Lowest level of a nonomino with repulsive walls

A B · ·
C D E ·
F G H I

In the union of these 9 unit squares, a particle has the energy ∫|∇ψ|² + ∮αψ², so that ∂ψ/∂n + αψ = 0 on the boundary. Here α = 3 on every wall. Bound the lowest eigenvalue λ, in the continuum. How does λ respond to a change of one wall?

Bounds are rounded outwards (lower ones down, upper ones up). Gaps come from the printed bounds.

A constant ψ gives λ ≤ (3×14)/9 = 14/3. Along a straight run of squares, the energy per unit probability is at least the lowest level of an interval with the same length and end coefficients.

direction | runs | length | α at the ends | level ≥
along x | AB | 2 | 3, 3 | 1.421
along x | CDE | 3 | 3, 3 | 0.741
along x | FGHI | 4 | 3, 3 | 0.455
along y | ACF, BDG | 3 | 3, 3 | 0.741
along y | EH | 2 | 3, 3 | 1.421
along y | I | 1 | 3, 3 | 3.906

No square's two runs are cheaper than F's, so slicing gives λ ≥ 1.196.

From above, try a piecewise bilinear ψ with these corner values:

 2  5  2  ·  ·
 6 18  9  2  ·
 6 20 18  5  0
 2  6  6  3  1

Summed over A to I, ∫|∇ψ|² = (852 + 852 + 1024 + 412 + 852 + 1072 + 1024 + 778 + 84)/6 = 3475/3 and ∫ψ² = (2568 + 3018 + 6136 + 9700 + 3018 + 3112 + 6136 + 2668 + 222)/36 = 18289/18. The integral of ψ² is 797/3 where α = 3. So λ ≤ 35196/18289 ≤ 1.925.

Hersch's method gives each shared edge its own number p, and adds p∫ψ² over that edge to the energy on one side and −p∫ψ² on the other, which changes nothing in total. Each square then separates into intervals with these Robin coefficients at their ends (α at walls), and λ is at least the lowest square's level. The table gives each interval's two coefficients and its ground state, with rounded constants and coordinates measured within the square, and adds up the exact levels, each rounded down.

square | x ends: ground state | y ends: ground state | level ≥
A | (3, −0.21): sin(1.04x + 0.33) | (−0.45, 3): sin(0.797(1−y) + 0.26) | 1.077 + 0.635 = 1.712
B | (0.21, 3): sin(1.32(1−x) + 0.41) | (−0.76, 3): sinh(0.151(1−y) + 0.051) | 1.731 − 0.023 = 1.708
C | (3, −0.26): sin(0.995x + 0.32) | (0.32, 0.45): cos(0.848y − 0.36) | 0.989 + 0.719 = 1.708
D | (0.26, 0.67): cos(0.912x − 0.28) | (0.24, 0.76): cos(0.934y − 0.25) | 0.831 + 0.872 = 1.703
E | (−0.67, 3): sin(0.423(1−x) + 0.14) | (0.07, 3): sin(1.24(1−y) + 0.39) | 0.179 + 1.528 = 1.707
F | (3, −0.35): sin(0.909x + 0.29) | (3, −0.32): sin(0.939y + 0.30) | 0.826 + 0.881 = 1.707
G | (0.35, 0.38): cos(0.829x − 0.40) | (3, −0.24): sin(1.01y + 0.33) | 0.687 + 1.025 = 1.712
H | (−0.38, 1.53): sin(0.639(1−x) + 0.40) | (3, −0.07): sin(1.15y + 0.36) | 0.407 + 1.311 = 1.718
I | (−1.53, 3): sinh(1.48(1−x) + 0.54) | (3, 3): sin(1.98y + 0.58) | −2.181 + 3.906 = 1.725

Hence λ ≥ 1.703, set by D. Subdividing tightens this. Each row below uses the optimal p on its grid for the lower bound, and Rayleigh–Ritz with piecewise biquadratic functions for the upper one. Graded parts grow as 1:3:5:… from both ends.

parts per side | numbers p | functions | lower | upper | gap/upper | time
1 | 11 | 51 | 1.709 | 1.735 | 1.5% | 7 ms
2 equal | 58 | 173 | 1.7233 | 1.7322 | 0.51% | 20 ms
4 graded | 260 | 633 | 1.7289 | 1.7316 | 0.16% | 30 ms
8 graded | 1096 | 2417 | 1.73080 | 1.73151 | 0.041% | 0.1 s
16 graded | 4496 | 9441 | 1.73132 | 1.73150 | 0.010% | 0.7 s

With a single wall changed, the same two methods give these enclosures of λ, for seven of the eight walls.

wall | α | lower | upper
top of I | 3 → 0 | 1.698 | 1.699
right of I | 3 → 0 | 1.726 | 1.727
left of ACF | 3 → 0 | 1.066 | 1.067
right of E | 3 → 0 | 1.610 | 1.612
right of B | 3 → 0 | 1.564 | 1.566
top of AB | 3 → 0 | 1.430 | 1.432
bottom of FGHI | 3 → 0 | 0.9672 | 0.9675